Delsarte–Yudin bounds for 16 particles on a circle with the long-range repulsion −r³

N = 16 classical particles lie on the unit circle in ℝ², and r is the chord between two. The energy E sums −r³ over all 120 pairs, and E₀ is its minimum. Particles may coincide.

Bounds are rounded outwards (lower ones down, upper ones up) after allowing for numerical error, which can move even a round value. Gaps and the slack on the trial come from the printed bounds.

With t = x·y = 1 − r²/2, a pair has f(t) = −(2 − 2t)^(3/2). For a pair at the angle θ put P_k(t) = cos kθ. By the addition theorem, each structure factor S_k = 1 + (1/8) Σ_pairs P_k(t) is a sum of squares. For h = Σ c_k P_k,
E = 128 c₀ − 8 h(1) + Σ_pairs (f − h) + 8 Σ_(k≥1) c_k S_k,
so E₀ ≥ 128 c₀ − 8 h(1) if h ≤ f and c₁, c₂, … ≥ 0. Numerically f = −3.40 + 4.07 P₁ − 0.582 P₂ − 0.0647 P₃ − 0.0176 P₄ − 0.00678 P₅ − 0.00317 P₆ + … The negative P₂ term rules out h = f.

Linear programs find h, and interval arithmetic proves h ≤ f. The dual optimum (uncertified) gives a particle w partners at each contact point t, and its first negative S_k shows the least degree worth trying next.
degree | t (w) with w ≥ 0.01 | f(t) | lower bound | next S_k ≤ −0.002 (k ≤ 30) | seconds
1 | −1 (8), 1 (7) | −8, 0 | −512.00001 | – | 0.01

The best of 300 descents puts the particles on 2 sites, to within r = 0.02: 2 sites holding 8. Pairs of sites lie at t = −1 (×1). Its S_k start 0, 16, 0, 16, 0, 16. Its verified energy gives −512.00001 ≤ E₀ ≤ −511.99999. Random positions average −407.4, so the correlation energy (the amount that the upper bound saves) is 104.6. Relative to the correlation energy, the gap is under 0.0001% at degree 1.

A short certificate is exactly
h = −4.0001 + 4 P₁,
with h ≤ f proved on 17 subintervals. It has h(1) = −0.0001 against f(1) = 0, so E₀ ≥ −512.0120. Its slack on the trial is 0.0120. From unrounded values, the S_k supply under 0.1% of that. The table shares out the rest, assigning the trial's pairs to the nearest local minimum of f − h.
t | P₁ | f | h | pairs | share of slack
−1 | −1 | −8.0000 | −8.0001 | 64 | 53.3%
1 | 1 | 0 | −0.0001 | 56 | 46.7%

The same h gives E₀ ≥ −2.00005N² + 0.00005N for every N.
N | lower | trial's sites × occupancy | upper
14 | −392.00910 | 2×7 | −391.99999
15 | −450.02 | 1×8 + 1×7 | −447.99
16 | −512.0120 | 2×8 | −511.99999
17 | −578.02 | 1×9 + 1×8 | −575.99
18 | −648.0153 | 2×9 | −647.9999

Must particles come close? If all pairs have r ≥ r₀, h ≤ f is only needed there, and degree 30 gives E ≥ −511.9333 for r₀ = 0.02. That exceeds the upper bound, so every ground state has a pair with r < 0.02.